Choosing moments to bound the energy of a seven-site cluster with 10 bonds in the Hubbard model

The seven sites have one orbital each, and the 10 bonds are 1–2–3, 4–5–6, 1–3, 1–6, 2–4, 2–5, 2–6 and 2–7. The Hamiltonian is H = −t Σ hᵢⱼ + Σ εᵢnᵢ + U Σ nᵢ↑nᵢ↓, where hᵢⱼ = Σσ (c†ᵢσ cⱼσ + h.c.) hops along a bond. Here t = 1 and U = 3, so energies are in units of t. The site energy εᵢ is −2 on site 2, and 0 elsewhere.

E₀ is the lowest energy of this finite lattice model with five electrons. Which of 10 families of constraints raise a lower bound on it most?

Bounds are rounded outwards (lower ones down, upper ones up), and in the table of candidates, shares between 1.5% and 2% are rounded down. Unless stated otherwise, gaps and percentages come from the printed numbers.

The one-electron levels are −4.201, −1, −0.545, 0, 1 (twice) and 1.747, so five free electrons leave an open shell, with one in the orbital at −0.545, at a total of −10.95. With the interaction, the best determinant found gives E₀ ≤ −8.4394, and a Lanczos vector of spin 1/2 over 735 determinants gives E₀ ≤ −8.9367. Their difference, 0.4973, serves as the correlation energy.

A ground state chosen with total Sᶻ = ½ makes the matrix ⟨A†B⟩ positive semidefinite for A, B in any list of operators, and has ⟨A†(Σnᵢ − 5)⟩ = ⟨A†(Sᶻ − ½)⟩ = 0, so the least ⟨H⟩ under these conditions is a lower bound. The first list has 1, cᵢσ, nᵢ, nᵢ↑nᵢ↓, cᵢ↑cᵢ↓, the spins Sᵢ and their adjoints. Averaging over the symmetry (1↔5, 3↔4) leaves 178 unknown moments, and the bound is −10.8597. No state has the optimal moments found. They make site 2 empty, single and double with probabilities p₀ = 0.000, p₁ = 1.000 and p₂ = 0.000, for which Cauchy–Schwarz limits √(⟨h₁₂⟩² + ⟨h₂₃⟩² + ⟨h₂₄⟩² + ⟨h₂₅⟩² + ⟨h₂₆⟩² + ⟨h₂₇⟩²) to √(8p₁)(√p₀ + √p₂) = 0.00, yet they have √(0.760² + 0.778² + 0.778² + 0.760² + 0.650² + 0.906²) = 1.90.

At site 1 the equations of motion are
  [c₁↑, H] = −c₂↑ − c₃↑ − c₆↑ + 3n₁↓c₁↑,
  [n₁↓c₁↑, H] = 3n₁↓c₁↑ − (n₁↓c₂↑ − S⁻₁c₂↓ + c†₂↓c₁↑c₁↓) − (n₁↓c₃↑ − S⁻₁c₃↓ + c†₃↓c₁↑c₁↓) − (n₁↓c₆↑ − S⁻₁c₆↓ + c†₆↓c₁↑c₁↓).
They suggest some of these 10 candidates, each taken together with adjoints, spin-rotated images and i ↔ j:
- Hubbard operators: nᵢ↓cᵢ↑ on the 7 sites
- bond hops: c†ᵢσ cⱼσ′ on the 10 bonds
- bond pairs: cᵢσ cⱼσ′ on the 10 bonds
- spin-dressed electrons: Sᶻᵢcⱼ↑ + S⁻ᵢcⱼ↓ on the 10 bonds
- pair-dressed holes: c†ⱼ↓cᵢ↑cᵢ↓ on the 10 bonds
- spin-dressed Hubbard operators: Sᶻᵢ(nⱼ↓ − ½)cⱼ↑ + S⁻ᵢ(nⱼ↑ − ½)cⱼ↓ on the 10 bonds
- distant spin dressings: Sᶻᵢcₖ↑ + S⁻ᵢcₖ↓ on the 11 pairs i, k two bonds apart
- distant hops: c†ᵢσ cₖσ′ on the 11 pairs i, k two bonds apart
- two-site density matrices: ρ ⪰ 0 on the 10 bonds
- stationarity conditions: ⟨[H, A†B]⟩ = 0, true of any eigenstate, for A and B of the form cᵢ↑ or nᵢ↓cᵢ↑

Each round tries every candidate left. The table gives the share of the remaining gap that it closes, and the best is kept. A row ends when its family is kept. We stop after six rounds. Figures for sets whose bounds aren't printed use unrounded values.

candidate | round 1 | round 2 | round 3 | round 4 | round 5 | round 6
Hubbard operators | 76%
bond hops | 68% | 24% | 13% | 6% | 7% | 20%
bond pairs | 40% | 9% | 0.1% | 0% | 0% | 18%
spin-dressed electrons | 0.4% | 68%
pair-dressed holes | 41% | 20% | 23% | 23% | 20%
spin-dressed Hubbard operators | 3% | 25% | 35% | 38%
distant spin dressings | 0.1% | 40% | 50%
distant hops | 5% | <0.1% | 2% | 3% | 4% | 11%
two-site density matrices | 41% | 12% | 12% | 4% | 1.8% | 19%
stationarity conditions | 0% | 10% | 3% | 2% | 3% | 8%

round | added | moments | largest block | seconds for the kept set | E₀ ≥ | gap/correlation energy
1 | Hubbard operators | 252 | 14 | 0.1 | −9.3961 | 92%
2 | spin-dressed electrons | 643 | 22 | 0.4 | −9.0819 | 29%
3 | distant spin dressings | 1393 | 34 | 3.4 | −9.0095 | 15%
4 | spin-dressed Hubbard operators | 2167 | 46 | 8.9 | −8.9820 | 9.1%
5 | pair-dressed holes | 3095 | 58 | 19 | −8.9728 | 7.3%
6 | bond hops | 3277 | 58 | 21 | −8.9655 | 5.8%

The spin-dressed electrons work together with the Hubbard operators: they raise the bound by 0.008 in round 1, but by 0.3142 in round 2. Once the Hubbard operators are in, the gain from bond hops falls from 1.301 to 0.110. Leaving one family out of the final set multiplies its gap by 7.2 (Hubbard operators), 4.0 (spin-dressed electrons), 2.4 (distant spin dressings), 1.62 (spin-dressed Hubbard operators), 1.47 (pair-dressed holes) and 1.25 (bond hops).

Here are some uncertified moments of the optima found, beside the symmetry-averaged trial state's. Spin correlations are left out where the energy needn't fix them yet.

moment | round 1 | round 2 | round 6 | trial state
⟨n₁⟩ | 0.645 | 0.687 | 0.709 | 0.716
⟨n₂⟩ | 1.002 | 0.991 | 0.986 | 0.984
⟨n₃⟩ | 0.668 | 0.679 | 0.685 | 0.687
⟨n₆⟩ | 0.625 | 0.551 | 0.494 | 0.467
⟨n₇⟩ | 0.747 | 0.727 | 0.731 | 0.744
⟨n₁↑n₁↓⟩ | 0.019 | 0.055 | 0.066 | 0.070
⟨n₂↑n₂↓⟩ | 0.185 | 0.197 | 0.197 | 0.198
⟨n₃↑n₃↓⟩ | 0.020 | 0.035 | 0.043 | 0.047
⟨n₆↑n₆↓⟩ | 0.019 | 0.025 | 0.025 | 0.025
⟨n₇↑n₇↓⟩ | 0.008 | 0.010 | 0.010 | 0.010
⟨h₁₂⟩ | 0.718 | 0.757 | 0.775 | 0.784
⟨h₁₃⟩ | 1.076 | 1.129 | 1.183 | 1.213
⟨h₁₆⟩ | 0.782 | 0.741 | 0.695 | 0.675
⟨h₂₃⟩ | 0.761 | 0.733 | 0.699 | 0.683
⟨h₂₆⟩ | 0.666 | 0.750 | 0.797 | 0.821
⟨S₁·S₂⟩ | – | −0.069 | −0.073 | −0.075
⟨S₁·S₃⟩ | – | −0.213 | −0.230 | −0.239
⟨S₁·S₆⟩ | – | −0.058 | −0.051 | −0.043
⟨S₂·S₃⟩ | – | −0.076 | −0.055 | −0.050

The mean occupations per one-electron orbital, each rounded on its own, are:

level | round 1 | round 2 | round 6 | trial state
−4.201 | 1.965 | 1.949 | 1.947 | 1.946
−1.000 | 1.496 | 1.726 | 1.808 | 1.851
−0.545 | 1.074 | 1.030 | 0.946 | 0.917
0.000 | 0.400 | 0.153 | 0.133 | 0.115
1.000 | 0.031 | 0.060 | 0.067 | 0.067
1.747 | 0.003 | 0.022 | 0.031 | 0.035

With the multipliers checked in interval arithmetic, the families kept give −8.9655 ≤ E₀ ≤ −8.9367. For other values of U, here is the bracket with the first list and Hubbard operators, and the share of it that one more family closes.

U | −8 | −2 | 1 | 2 | 4 | 8 | 16
E₀ ≤ | −23.361 | −13.205 | −10.120 | −9.460 | −8.521 | −7.521 | −6.759
E₀ ≥ | −24.414 | −13.615 | −10.211 | −9.735 | −9.139 | −8.520 | −7.998
bond hops | 32% | 28% | 22% | 23% | 25% | 27% | 22%
bond pairs | 0% | 0% | 8% | 8% | 11% | 12% | 8%
spin-dressed electrons | 29% | 29% | 65% | 68% | 69% | 69% | 67%
pair-dressed holes | 44% | 35% | 31% | 25% | 19% | 17% | 11%
spin-dressed Hubbard operators | 18% | 13% | 20% | 23% | 28% | 39% | 48%
distant spin dressings | 6% | 14% | 44% | 42% | 38% | 37% | 33%
distant hops | 0% | 0% | 0% | 0% | 0.1% | 0.2% | 0.1%
two-site density matrices | 36% | 12% | 9% | 10% | 14% | 20% | 25%
stationarity conditions | 7% | 2% | 15% | 12% | 10% | 14% | 16%